Temple and Schur bounds for Ni₄ as a cubane

All 4 sites are Ni²⁺ (s = 1). H = Σ J Sᵢ·Sⱼ over 6 bonds (model values, cm⁻¹):
J = 20 on 1–3, 1–4, 2–4, 3–4
J = 18 on 2–3
J = 16 on 1–2
Bound E(S), the lowest energy of total spin S, and find the ground state's spin.

Bounds are rounded outwards (lower ones down, upper ones up), and the squared elements w and the terms of Schur's sum are rounded up. Errors and differences come from the printed numbers.

With S(…) summing spins, H is H₀ = 16 S₁·S₂ + 20 S(1,2)·S₄ + 20 S(1,2,4)·S₃ plus V = −2 S₂·S₃. If S(1,2) and S(1,2,4) have spins a and b, H₀ has Kambe's levels ε = −2 a(a+1) + 10 S(S+1) − 72. Also −2 S₂·S₃ ≥ −2×1×1 = −2.

By Weyl, a sector's nth level is at least its nth ε − 2; ρ is this bound for n = 2. Its first Kambe state has ⟨H⟩ = η ≥ E, where each bond of V adds J × projection factors × the dot product of the groups it joins. V's squared elements w to other states follow from 6j symbols, and only nonzero ones are listed. Temple gives E ≥ η − Σw/(ρ − η) if η < ρ. The Schur complement gives E ≥ L if L < ρ and Σ w/(ε − 2 − L) ≤ η − L.

S = 0, 3 multiplets: (a, b) = (2, 1) at ε = −84, (1, 1) at −76, (0, 1) at −72.
  η = −84 − 2×(3/4)×(−2) = −81, and ρ = −78.
  To (1, 1) at −76: w = 2²×5/12 < 1.667
  Temple: E ≥ −81 − 1.667/3 ≥ −81.556.
  Schur: L = −81.48 works, as 1.667/3.48 ≤ 0.4791 ≤ 0.48.

S = 1, 6 multiplets: (a, b) = (2, 1) at ε = −64, (2, 2) at −64, (1, 0) at −56, (1, 1) at −56, …
  η = −64 − 2×(3/4)×(−1) = −62.5. The lowest ε is degenerate, so Weyl's E ≥ −66 stands.

Diagonalization certifies −81.2916 ≤ E(0) ≤ −81.2915. Errors from that upper end, relative to η − E ≈ −81 + 81.2915 = 0.2915, with Schur and Ritz keeping the lowest Kambe states exactly:
  Weyl: ≥ −86 (1615%)
  Temple: ≥ −81.556 (91%)
  1 state: ≥ −81.48 (65%), ≤ −81 (100%)
  2 states: ≥ −81.2993 (2.7%), ≤ −81.265 (9.1%)

For other spins Weyl gives E(2) ≥ −26 from (2, 1), E(3) ≥ 34 from (2, 2), E(4) ≥ 114 from (2, 3). So S = 0 is lowest, by between −66 + 81.2915 = 15.2915 and −62.5 + 81.2916 = 18.7916 cm⁻¹.